Anticommutation bounds for the Kitaev–Heisenberg model on a ring of 5 with a dangling site on each vertex

With Pauli matrices X, Y, Z on 10 sites, H is the sum of
−3XᵢXⱼ − YᵢYⱼ − ZᵢZⱼ on i–j = 1–6, 2–3, 4–5
−XᵢXⱼ − 3YᵢYⱼ − ZᵢZⱼ on i–j = 1–5, 2–7, 3–8, 4–9
−XᵢXⱼ − YᵢYⱼ − 3ZᵢZⱼ on i–j = 1–2, 3–4, 5–10
Bound its lowest eigenvalue E₀.

Bounds, including those on the stars' eigenvalues, are rounded outwards (lower ones down, upper ones up). Percentages come from the printed bounds.

The 30 terms alone give E₀ ≥ −10×3 − 20×1 = −50. If strings P anticommute in pairs, (Σ cP)² = Σ c². Split H into such groups, and add up their minima:
  −3X₁X₆ − Z₁Z₅ − Y₁Y₂ ≥ −√11
  −Z₁Z₆ − X₁X₅ ≥ −√2
  −3X₂X₃ − 3Y₂Y₇ − 3Z₁Z₂ ≥ −√27
  −Y₂Y₃ − Z₂Z₇ − X₁X₂ ≥ −√3
  −Z₂Z₃ − 3Y₃Y₈ − X₃X₄ ≥ −√11
  −3X₄X₅ − 3Y₄Y₉ − 3Z₃Z₄ ≥ −√27
  −Y₄Y₅ − X₅X₁₀ ≥ −√2
  −Z₄Z₅ − X₄X₉ − Y₃Y₄ ≥ −√3
  −3Y₁Y₅ − 3Z₅Z₁₀ ≥ −√18
  the 6 terms left, one by one, ≥ −6
So E₀ ≥ −2×√11 − 6×1 − 2×√2 − 2×√27 − 2×√3 − √18 ≥ −33.561.

Halving some terms between two groups does better:
  −3X₁X₆ − 1.5Y₁Y₅ − 1.5Z₁Z₂ ≥ −√13.5
  −Y₁Y₆ − 0.5Z₁Z₅ − 0.5X₁X₂ ≥ −√1.5
  −Z₁Z₆ − 0.5X₁X₅ − 0.5Y₁Y₂ ≥ −√1.5
  −1.5X₂X₃ − 3Y₂Y₇ − 1.5Z₁Z₂ ≥ −√13.5
  −1.5X₂X₃ − 3Y₃Y₈ − 1.5Z₃Z₄ ≥ −√13.5
  −0.5Y₂Y₃ − Z₂Z₇ − 0.5X₁X₂ ≥ −√1.5
  −0.5Y₂Y₃ − Z₃Z₈ − 0.5X₃X₄ ≥ −√1.5
  −0.5Z₂Z₃ − X₂X₇ − 0.5Y₁Y₂ ≥ −√1.5
  −0.5Z₂Z₃ − X₃X₈ − 0.5Y₃Y₄ ≥ −√1.5
  −1.5X₄X₅ − 1.5Y₁Y₅ − 3Z₅Z₁₀ ≥ −√13.5
  −1.5X₄X₅ − 3Y₄Y₉ − 1.5Z₃Z₄ ≥ −√13.5
  −0.5Y₄Y₅ − 0.5Z₁Z₅ − X₅X₁₀ ≥ −√1.5
  −0.5Y₄Y₅ − Z₄Z₉ − 0.5X₃X₄ ≥ −√1.5
  −0.5Z₄Z₅ − 0.5X₁X₅ − Y₅Y₁₀ ≥ −√1.5
  −0.5Z₄Z₅ − X₄X₉ − 0.5Y₃Y₄ ≥ −√1.5
So E₀ ≥ −5×√13.5 − 10×√1.5 ≥ −30.619.

Or split H into stars, each with half of each of one site's bonds. Their lowest eigenvalues are at least −3.062 for {1…5} and −1.501 for {6…10}, so E₀ ≥ −22.815.

From above, take a stabilizer state with Y₁Y₆ = Y₂Y₃ = Y₄Y₅ = Y₁Y₅ = Y₂Y₇ = Y₃Y₈ = Y₄Y₉ = Y₁Y₂ = Y₅Y₁₀ = +1. Then Y₃Y₄ = Y₂Y₃·Y₄Y₅·Y₁Y₅·Y₁Y₂ = +1. The other 20 terms average 0, as each anticommutes with one of these (X₁X₆ with Y₁Y₅, Z₁Z₆ with Y₁Y₅, X₂X₃ with Y₂Y₇, Z₂Z₃ with Y₂Y₇, X₄X₅ with Y₁Y₅, Z₄Z₅ with Y₁Y₅, X₁X₅ with Y₁Y₆, Z₁Z₅ with Y₁Y₆, …). So E₀ ≤ −4×3 − 6×1 = −18.

Diagonalization certifies −20.25096 ≤ E₀ ≤ −20.25095. Relative to that upper bound, the groups are 51% off, the stars 13% and the stabilizer state 11%. A moment bound minimizes ⟨H⟩ requiring only ⟨O†O⟩ ≥ 0, for O in the span of 1 and:
  the 30 single Paulis (135 moments after symmetry): no gain over −50
  the 30 terms, knowing only which anticommute (Lovász): E₀ ≥ −30.619, 51% off
  the terms, with their true products (345 moments): E₀ ≥ −21.512, 6.2% off
  + all strings on a site or bond (765 moments, 0.2 s): E₀ ≥ −20.732, 2.4% off
  + products of touching terms (3420 moments, 12 s): E₀ ≥ −20.279, 0.14% off

Uncertified means of each type of term:
term | Lovász | last relaxation | a ground state
XX on 1–6, 2–3, 4–5 | 0.544 | 0.399 | 0.383
YY on 1–6, 2–3, 4–5 | 0.544 | 0.752 | 0.818
ZZ on 1–6, 2–3, 4–5 | 0.544 | −0.272 | −0.321
XX on 1–5, 2–7, 3–8, … | 0.714 | 0.041 | 0.027
YY on 1–5, 2–7, 3–8, … | 0.714 | 0.825 | 0.845
ZZ on 1–5, 2–7, 3–8, … | 0.714 | 0.041 | 0.029
XX on 1–2, 3–4, 5–10 | 0.544 | −0.272 | −0.321
YY on 1–2, 3–4, 5–10 | 0.544 | 0.752 | 0.818
ZZ on 1–2, 3–4, 5–10 | 0.544 | 0.399 | 0.383